How much charge puts CaH²⁰⁺'s 1sσ level at −200?

An electron in ℝ³ has H = −½Δ − λ(20/r_A + 1/r_B) in atomic units, with A and B fixed 0.25 apart. 1sσ is the lowest level with axial angular momentum 0. We enclose the coupling λ at which its energy is −200.

Bounds are rounded outwards (lower ones down, upper ones up), and the denominator ⟨P·WP⟩ is rounded down. Gaps come from the printed bounds.

Put ξ = (r_A+r_B)/0.25, η = (r_B−r_A)/0.25 and ψ = e^(−2.5ξ)P(ξ,η). Times 2r_Ar_B, the equation becomes LP = λWP, with W = 5.25ξ + 4.75η ≥ 0.5 and
LP = −(ξ²−1)(P_ξξ − 5P_ξ) − 2ξ(P_ξ − 2.5P) − (1−η²)(P_ηη − 6.25P) + 2ηP_η.
L is symmetric for the weight e^(−5ξ), under which ξ and η are independent, with ⟨ξ⟩ = 6/5, ⟨ξ²⟩ = 37/25, ⟨η²⟩ = 1/3, ⟨η⁴⟩ = 1/5, ⟨η⁶⟩ = 1/7, ⟨η⁸⟩ = 1/9, ⟨η¹⁰⟩ = 1/11 and ⟨η¹²⟩ = 1/13.

λ is the lowest eigenvalue of this problem, and Temple's bound needs a floor ρ under the second. The values of 1/λ are the eigenvalues of the attraction relative to −½Δ + 200. For one charge Z they are (1/20)Z times 1 (once), 1/2, 1/3, …, from hydrogen's levels at m = 0. By Weyl's inequality, the sum's second is at most A's second plus B's first. So 1/λ₂ ≤ (1)(1/2) + (1/20)(1), and ρ = 20/11 will do. Adding the two top ones already gives λ ≥ 20/21.

L acts as
L(1) = 6.25 + 5ξ − 6.25η²,
L(η) = 8.25η + 5ξη − 6.25η³,
L(η²) = −2 + 12.25η² + 5ξη² − 6.25η⁴,
L(η³) = −6η + 18.25η³ + 5ξη³ − 6.25η⁵,
L(η⁴) = −12η² + 26.25η⁴ + 5ξη⁴ − 6.25η⁶,
so P = 1 + 3η + 4η² + 3η³ + η⁴ has LP = −1.75 + 5ξ + 6.75η + 15ξη + 30.75η² + 20ξη² + 36η³ + 15ξη³ + 1.25η⁴ + 5ξη⁴ − 18.75η⁵ − 6.25η⁶ and WP = 5.25ξ + 4.75η + 15.75ξη + 14.25η² + 21ξη² + 19η³ + 15.75ξη³ + 14.25η⁴ + 5.25ξη⁴ + 4.75η⁵.
Then ⟨P·LP⟩/⟨P·WP⟩ ≈ 163.655/164.883, the mean, is between 0.9925 and 0.9926, so λ ≤ 0.9926. The residual f = LP − 0.99WP is
−1.75 − 0.1975ξ + 2.0475η − 0.5925ξη + 16.6425η² − 0.79ξη² + 17.19η³ − 0.5925ξη³ − 12.8575η⁴ − 0.1975ξη⁴ − 23.4525η⁵ − 6.25η⁶.
Averaged over η, f² is about 7.281 − 1.702ξ + 0.6400ξ², and its exact coefficients give ⟨f²⟩ ≤ 6.19. The variance is at most ⟨f²/W⟩/⟨P·WP⟩, and W ≥ 0.5 puts that under 6.19/(0.5×164.883) ≤ 0.0751. Temple's bound, mean − variance/(ρ − mean), is λ ≥ 0.9925 − 0.0751/(20/11 − 0.9926) ≥ 0.901, still short of 20/21.

Goerisch's device recovers what W ≥ 0.5 wastes: for any polynomial w, ⟨f²/W⟩ ≤ 2⟨fw⟩ − ⟨Ww²⟩ + ⟨(f−Ww)²⟩/0.5. From 12.4 at w = 0, the best w of degrees (0,1) in ξ and η gives 11.8 (λ ≥ 0.9058), (1,2) gives 9.61 (λ ≥ 0.9219), (1,4) gives 1.01 (λ ≥ 0.9850), (2,6) gives 0.746 (λ ≥ 0.9870) and (4,8) gives 0.743 (λ ≥ 0.9870).

At w = 0, dropping any term but the 1 from 1 + 3η + 4η² + 3η³ + η⁴ leaves only λ ≤ 1.12 without 3η, only λ ≤ 1.17 without 4η², only λ ≤ 1.05 without 3η³ and [0.722, 1.000] without η⁴.

Lehmann's method maximizes Temple's bound over all P of given degrees in ξ and η, still with ρ = 20/11. The small w has the same degrees as P, and the large w, which the gap refers to, one more in ξ and two more in η. Each row raises whichever degree turns out to help more.
degrees | λ ≥ (small w) | λ ≥ (large w) | λ ≤ | gap/λ | time
(0,0) | none | none | 1.614 | – | 1 ms
(0,1) | none | 0.860 | 1.143 | 29% | 2 ms
(0,2) | 0.860 | 0.969 | 1.020 | 5.2% | 3 ms
(0,3) | 0.9669 | 0.9848 | 0.9940 | 0.93% | 4 ms
(0,4) | 0.9854 | 0.9888 | 0.9904 | 0.16% | 6 ms
(0,5) | 0.98920 | 0.98989 | 0.99008 | 0.019% | 8 ms
(0,6) | 0.989656 | 0.990020 | 0.990057 | 0.0037% | 10 ms
(1,6) | 0.9900121 | 0.9900339 | 0.9900433 | 0.00095% | 30 ms
(1,7) | 0.9900324 | 0.9900413 | 0.9900426 | 0.00013% | 40 ms

By scaling, charges 20 and 1 at the distance 0.25λ have the energy (−200)/λ². By the virial theorem, distance times energy falls as they part, so CaH²⁰⁺ at 0.25 has 1sσ below (−200)/0.990043 ≤ −202.0.